NH₂⁸⁺ as a right-angled triangle, lowest π state: a lower bound from the local energy, built term by term

An electron moves around these fixed nuclei, with positions (x, y, z) in bohr:
  1: charge 7 at (−0.002, −0.003, 0)
  2: charge 1 at (0.698, −0.003, 0)
  3: charge 1 at (−0.002, 0.977, 0)
E is the lowest level that is odd in z. In atomic units, without the constant repulsion between the nuclei, H = −∇²/2 + V, where V is the sum over the nuclei of −(charge)/(distance from the nucleus). The lowest such state is χ = z times a positive function, as it has no nodes beyond those that its symmetry forces. Since ∇²χ = 0, ∇²(χf) = χΔf, where Δf = ∇²f + 2∇χ·∇f/χ.
A variational calculation with many Gaussians gives E ≈ −8.194 (computed). The task is to prove a lower bound without a basis set.

Terms that are alike share a coefficient, and are written as sums:
  Σ is over all the nuclei
  Σ_A is over nucleus 1
  Σ_B is over nucleus 2
  Σ_C is over nucleus 3
  Σ_K is over the pair (1, 2), 0.70 apart
  Σ_L is over the pair (1, 3), 0.98 apart
  Σ_M is over the pair (2, 3), 1.2 apart
  Σ_T is over the triple (1, 2, 3)
Inside a sum, a, b and d are the electron's distances from the first, second and third nucleus. So |∇a| = 1 and Δa = 4/a, and c = ∇a·∇b is the cosine of the angle between the directions to the two nuclei. Also r² = x² + y² + z².

The local energy of φ = χ exp(−S) is
  W = Hφ/φ = V + ΔS/2 − |∇S|²/2.
For any state ψ of this symmetry, integration by parts gives ⟨ψ|H − W|ψ⟩ = ∫|∇ψ − ψ∇φ/φ|²/2 ≥ 0, so E ≥ inf W (Barta's inequality). Here S must be finite inside the region. It may have cusps, but no kink across a surface, which would add a delta function to W. W is concave in the coefficients of S, so optimizing them is a convex problem with one constraint for each configuration, and only a few constraints are active. Adding a multiple of f to S changes W at the rate Δf/2 − ∇S·∇f. It can raise the best bound by at most its coefficient times the sum of these rates, weighted by the active constraints' Lagrange multipliers. Limits are for ε → 0⁺. Where W diverges, the constraint is that its leading coefficient is not negative, and the rates are those of that coefficient. The rates use the printed coefficients. Multipliers and optimized values are only computed. The multipliers add up to 1, apart from those where W diverges, and negligible ones are left out. “Proved” means that W ≥ the bound was verified for all configurations by interval arithmetic on boxes, with 1/r as a coordinate far away, and with each pole bounded through its coefficient. Proved bounds are rounded down, and the gaps and their percentages come from the bounds and E as printed.

Start with S = α Σ_A(a) + β Σ_B(a) + γ Σ_C(a), a product of orbitals on all the nuclei. W's poles at the nuclei must not be negative, so α ≥ 7/2, β ≥ 1/2 and γ ≥ 1/2. But far away all the ∇a are parallel, so |∇S|² tends to at least 81/4, and the best bound is only −81/8. S needs each cusp only near its own nucleus.

Each new term comes from a scan of simple ones, with additive constants sized from the variational calculation. Every candidate in turn is added, with all the coefficients roughly optimized, and one is picked by how close its bound comes to the computed E, with a penalty for a long formula. The other candidates shown are sampled afterwards, favouring those that gain, but leaving out any that beat it or nearly tie. Pairs of the candidates shown are tried too, though some may be skipped. A pair is kept only if it looks clearly better than those tried that include the term picked and have no tiny coefficient. The search also tries dropping a term that it added earlier, or changing any additive constant in it. These tries are reported only when they are adopted.

Round 1. About 280 candidates are tried for a term δf, including these:
  f = Σ_M(ab/(2 + a + b)), Δf = Σ_M(4a/(b(2 + a + b)) + 4b/(a(2 + a + b)) + 2c/(2 + a + b) − 2a(3 + c)/(2 + a + b)² − 2b(3 + c)/(2 + a + b)² + 4ab(1 + c)/(2 + a + b)³).
  f = Σ_M(1/(a + b)), Δf = Σ_M(−4/(a(a + b)²) − 4/(b(a + b)²) + 4(1 + c)/(a + b)³).
  f = Σ_C(1/(0.1 + a²)), Δf = Σ_C(8a²/(0.1 + a²)³ − 10/(0.1 + a²)²).
  f = x/(0.1 + r²), Δf = 8r²x/(0.1 + r²)³ − 14x/(0.1 + r²)².
  f = Σ_T(ln(a² + b² + d²)).
  f = ln(2 Σ_A(exp(−3a)) + Σ_B(exp(−3a)) + Σ_C(exp(−3a))).
With all the coefficients optimized again:
  f | best δ | bound
  Σ_M(ab/(2 + a + b)) | 1.5 | −8.87
  Σ_M(1/(a + b)) | −0.11 | −9.85
  Σ_C(1/(0.1 + a²)) | no gain (meaning under about 1% of what is left to gain)
  x/(0.1 + r²) | no gain
  Σ_T(ln(a² + b² + d²)) | no gain
  ln(2 Σ_A(exp(−3a)) + Σ_B(exp(−3a)) + Σ_C(exp(−3a))) | −0.21 | −8.33
Keep ln(2 Σ_A(exp(−3a)) + Σ_B(exp(−3a)) + Σ_C(exp(−3a))), so that S = α Σ_A(a) + β Σ_B(a) + γ Σ_C(a) + δ ln(2 Σ_A(exp(−3a)) + Σ_B(exp(−3a)) + Σ_C(exp(−3a))).
With δ = −0.206, γ = 0.11, β = 0.17 and α = 2.98, E ≥ −8.333 is proved, which leaves a gap of 0.14 to the computed E.
At the optimum, the active constraints are:
  (1) (0.19, 0.29, 0.56), 0.66 from nucleus 1: multiplier 0.64
  (2) (−0.15, −0.36, 0), 0.39 from nucleus 1: multiplier 0.36

Round 2. About 280 candidates are tried for a term ηf, including these:
  f = Σ_M(1/(0.3 + ab)), Δf = Σ_M(−4a/(b(0.3 + ab)²) − 4b/(a(0.3 + ab)²) − 2c/(0.3 + ab)² + 2a²/(0.3 + ab)³ + 2b²/(0.3 + ab)³ + 4abc/(0.3 + ab)³).
  f = Σ_M(1/(1 + ab)), Δf = Σ_M(−4a/(b(1 + ab)²) − 4b/(a(1 + ab)²) − 2c/(1 + ab)² + 2a²/(1 + ab)³ + 2b²/(1 + ab)³ + 4abc/(1 + ab)³).
  f = y/(1 + r²)², Δf = 24r²y/(1 + r²)⁴ − 28y/(1 + r²)³.
Two more from the sample are left out, because their weighted sums of rates are unreliable.
With all the coefficients optimized again:
  f | rates at (1), (2) | weighted sum | best η | bound
  Σ_M(1/(0.3 + ab)) | 0.25, 2.0 | 0.88 | 0.012 | −8.317
  Σ_M(1/(1 + ab)) | −0.11, 0.81 | 0.22 | 0.16 | −8.298
  y/(1 + r²)² | −0.79, 4.1 | 0.97 | 0.064 | −8.291
Keep y/(1 + r²)², so that S = α Σ_A(a) + β Σ_B(a) + γ Σ_C(a) + δ ln(2 Σ_A(exp(−3a)) + Σ_B(exp(−3a)) + Σ_C(exp(−3a))) + ηy/(1 + r²)².
With η = 0.07, δ = −0.17, γ = 0.18, β = 0.16 and α = 3.041, E ≥ −8.295 is proved, which leaves a gap of 0.10.
At the optimum, the active constraints are:
  (1) (0.212, 0.126, 0.551), 0.61 from nucleus 1: multiplier 0.62
  (2) (−0.29, −0.01, 0), 0.29 from nucleus 1: multiplier 0.2
  (3) (0.24, −0.76, 0), 0.79 from nucleus 1: multiplier 0.18

Round 3. About 280 candidates are tried for a term ζf, including these:
  f = Σ_K(ab/(a + b)), Δf = Σ_K(4a/(b(a + b)) + 4b/(a(a + b)) + 2c/(a + b) − 2a(3 + c)/(a + b)² − 2b(3 + c)/(a + b)² + 4ab(1 + c)/(a + b)³).
  f = Σ_K(b/(2 + a)), Δf = Σ_K(4/(b(2 + a)) − 4b/(a(2 + a)²) − 2c/(2 + a)² + 2b/(2 + a)³).
  f = ln(Σ_A(exp(−4a)) + Σ_B(exp(−4a)) + 1.5 Σ_C(exp(−4a))).
One more from the sample is left out, because its weighted sum of rates is unreliable.
With all the coefficients optimized again:
  f | rates at (1), (2), (3) | weighted sum | best ζ | bound
  Σ_K(ab/(a + b)) | −0.14, 1.6, −0.55 | 0.13 | 0.17 | −8.280
  Σ_K(b/(2 + a)) | 0.29, −1.5, −0.050 | −0.13 | −0.41 | −8.252
  ln(Σ_A(exp(−4a)) + Σ_B(exp(−4a)) + 1.5 Σ_C(exp(−4a))) | 2.31, −10.3, 5.16 | 0.30 | 0.067 | −8.273
Keep Σ_K(b/(2 + a)), so that S = α Σ_A(a) + β Σ_B(a) + γ Σ_C(a) + δ ln(2 Σ_A(exp(−3a)) + Σ_B(exp(−3a)) + Σ_C(exp(−3a))) + ηy/(1 + r²)² + ζ Σ_K(b/(2 + a)).
With ζ = −0.4, η = 0.06, δ = −0.14, γ = 0.174, β = 0.334 and α = 3.054, E ≥ −8.255 is proved, which leaves a gap of 0.061.
At the optimum, the active constraints are:
  (1) (0.21, 0.07, 0.39), 0.45 from nucleus 1: multiplier 0.33
  (2) (−0.68, 0.05, 0), 0.68 from nucleus 1: multiplier 0.27
  (3) (0.75, 0.67, 0), 0.68 from nucleus 2: multiplier 0.23
  (4) (−0.5, −0.8, 0), 0.94 from nucleus 1: multiplier 0.13
  (5) (−0.01, −0.12, 0), 0.12 from nucleus 1: multiplier 0.04

Round 4. About 270 candidates are tried for a term κf, including these:
  f = Σ_M((a − b)⁴), Δf = Σ_M(16(a − b)³/a − 16(a − b)³/b + 24(1 − c)(a − b)²).
  f = ln(Σ_A(exp(−8a)) + Σ_B(exp(−8a)) + 5 Σ_C(exp(−8a))).
  f = Σ_M(ln(a² + b²)), Δf = Σ_M(20/(a² + b²) − 4a²/(a² + b²)² − 4b²/(a² + b²)² − 8abc/(a² + b²)²).
  f = ln(Σ_A(exp(−4a)) + 0.7 Σ_B(exp(−4a)) + Σ_C(exp(−4a))).
  f = ln(Σ(exp(−4a))), for which, with m for the sum, ∇m = Σ((−4 exp(−4a))∇a), Δm = Σ((16 − 16/a) exp(−4a)) and Δf = Δm/m − |∇m|²/m².
  f = Σ_K(1/(0.1 + ab)), Δf = Σ_K(−4a/(b(0.1 + ab)²) − 4b/(a(0.1 + ab)²) − 2c/(0.1 + ab)² + 2a²/(0.1 + ab)³ + 2b²/(0.1 + ab)³ + 4abc/(0.1 + ab)³).
With all the coefficients optimized again:
  f | rates at (1), (2), (3), (4), (5) | weighted sum | best κ | bound
  Σ_M((a − b)⁴) | 1.5, 0.19, 0.30, 0.36, 0.64 | 0.69 | 0.0014 | −8.252
  ln(Σ_A(exp(−8a)) + Σ_B(exp(−8a)) + 5 Σ_C(exp(−8a))) | 0.0045, 9.4, 14, 14, −110 | 3.2 | 0.0030 | −8.247
  Σ_M(ln(a² + b²)) | 3.3, −2.6, 2.3, −3.2, −1.0 | 0.46 | 0.0024 | −8.252
  ln(Σ_A(exp(−4a)) + 0.7 Σ_B(exp(−4a)) + Σ_C(exp(−4a))) | −2.0, 4.3, 3.6, 7.4, −49 | 0.33 | 0.077 | −8.234
  ln(Σ(exp(−4a))) | −2.1, 4.4, 3.3, 7.5, −48 | 0.31 | 0.036 | −8.245
  Σ_K(1/(0.1 + ab)) | 0.28, 5.5, 5.2, 3.5, −210 | −5.2 | −0.00025 | −8.252
Keep ln(Σ_A(exp(−4a)) + 0.7 Σ_B(exp(−4a)) + Σ_C(exp(−4a))), so that S = α Σ_A(a) + β Σ_B(a) + γ Σ_C(a) + δ ln(2 Σ_A(exp(−3a)) + Σ_B(exp(−3a)) + Σ_C(exp(−3a))) + ηy/(1 + r²)² + ζ Σ_K(b/(2 + a)) + κ ln(Σ_A(exp(−4a)) + 0.7 Σ_B(exp(−4a)) + Σ_C(exp(−4a))).
With κ = 0.08, ζ = −0.36, η = 0.06, δ = −0.272, γ = 0.164, β = 0.305 and α = 3, E ≥ −8.235 is proved, which leaves a gap of 0.041.
At the optimum, the active constraints are:
  (1) (0.09, 0.05, 0.42), 0.43 from nucleus 1: multiplier 0.495
  (2) (−0.48, −0.75, 0), 0.89 from nucleus 1: multiplier 0.25
  (3) (0.65, 0.82, 0), 0.67 from nucleus 3: multiplier 0.23
  (4) (−0.03, −0.12, 0), 0.12 from nucleus 1: multiplier 0.02
  (5) (−0.55, 0.01, 0), 0.55 from nucleus 1: multiplier 0.005

Round 5. About 260 candidates are tried for a term νf, including these:
  f = Σ_M(a/(a + b)), Δf = Σ_M(4/(a(a + b)) − 2(3 + c)/(a + b)² − 4a/(b(a + b)²) + 4a(1 + c)/(a + b)³).
  f = x/√(0.1 + r²), Δf = 3r²x/((0.1 + r²)²√(0.1 + r²)) − 7x/((0.1 + r²)√(0.1 + r²)).
  f = Σ_L(ln(0.3 + (a − b)²)), Δf = Σ_L(8(a − b)/(a(0.3 + (a − b)²)) − 8(a − b)/(b(0.3 + (a − b)²)) + 4(1 − c)/(0.3 + (a − b)²) + 8(a − b)²(c − 1)/(0.3 + (a − b)²)²).
  f = x/√(0.3 + r²), Δf = 3r²x/((0.3 + r²)²√(0.3 + r²)) − 7x/((0.3 + r²)√(0.3 + r²)).
  f = Σ_K(ab/(a + b)).
With all the coefficients optimized again:
  f | rates at (1), (2), (3), (4), (5) | weighted sum | best ν | bound
  Σ_M(a/(a + b)) | 0.14, −0.039, −0.56, 0.70, −0.40 | −0.057 | −0.023 | −8.233
  x/√(0.1 + r²) | −1.6, 1.5, −1.3, 5.1, 6.6 | −0.58 | −0.0024 | −8.233
  Σ_L(ln(0.3 + (a − b)²)) | −0.71, −1.6, −4.4, −23, −0.0058 | −2.2 | −0.0039 | −8.226
  x/√(0.3 + r²) | −1.2, 1.6, −1.4, 2.3, 5.7 | −0.44 | −0.0021 | −8.233
  Σ_K(ab/(a + b)) | 0.26, −0.97, −0.47, 8.8, −0.36 | −0.048 | no gain
Keep Σ_L(ln(0.3 + (a − b)²)), so that S = α Σ_A(a) + β Σ_B(a) + γ Σ_C(a) + δ ln(2 Σ_A(exp(−3a)) + Σ_B(exp(−3a)) + Σ_C(exp(−3a))) + ηy/(1 + r²)² + ζ Σ_K(b/(2 + a)) + κ ln(Σ_A(exp(−4a)) + 0.7 Σ_B(exp(−4a)) + Σ_C(exp(−4a))) + ν Σ_L(ln(0.3 + (a − b)²)).
With ν = −0.004, κ = 0.1, ζ = −0.37, η = 0.06, δ = −0.3, γ = 0.167, β = 0.307 and α = 2.991, E ≥ −8.228 is proved, which leaves a gap of 0.034.

So far, S = 2.991 Σ_A(a) + 0.307 Σ_B(a) + 0.167 Σ_C(a) − 0.3 ln(2 Σ_A(exp(−3a)) + Σ_B(exp(−3a)) + Σ_C(exp(−3a))) + 0.06y/(1 + r²)² − 0.37 Σ_K(b/(2 + a)) + 0.1 ln(Σ_A(exp(−4a)) + 0.7 Σ_B(exp(−4a)) + Σ_C(exp(−4a))) − 0.004 Σ_L(ln(0.3 + (a − b)²))
gives E ≥ −8.228. The gap is 0.41% of the binding energy, −E.

The search went further. Those steps are left out, as each gained little or was not proved, but they did lead to a better bound. The best one proved is E ≥ −8.223, which leaves a gap of 0.029, and comes from
  S = 2.9992 Σ_A(a) + 0.2964 Σ_B(a) + 0.165 Σ_C(a) − 0.288 ln(2 Σ_A(exp(−3a)) + Σ_B(exp(−3a)) + Σ_C(exp(−3a))) + 0.05y/(1 + r²)² − 0.35 Σ_K(b/(2 + a)) + 0.09 ln(Σ_A(exp(−4a)) + 0.7 Σ_B(exp(−4a)) + Σ_C(exp(−4a))) − 0.004 Σ_L(ln(0.3 + (a − b)²)) + 0.015 Σ_L(1/(a + b)).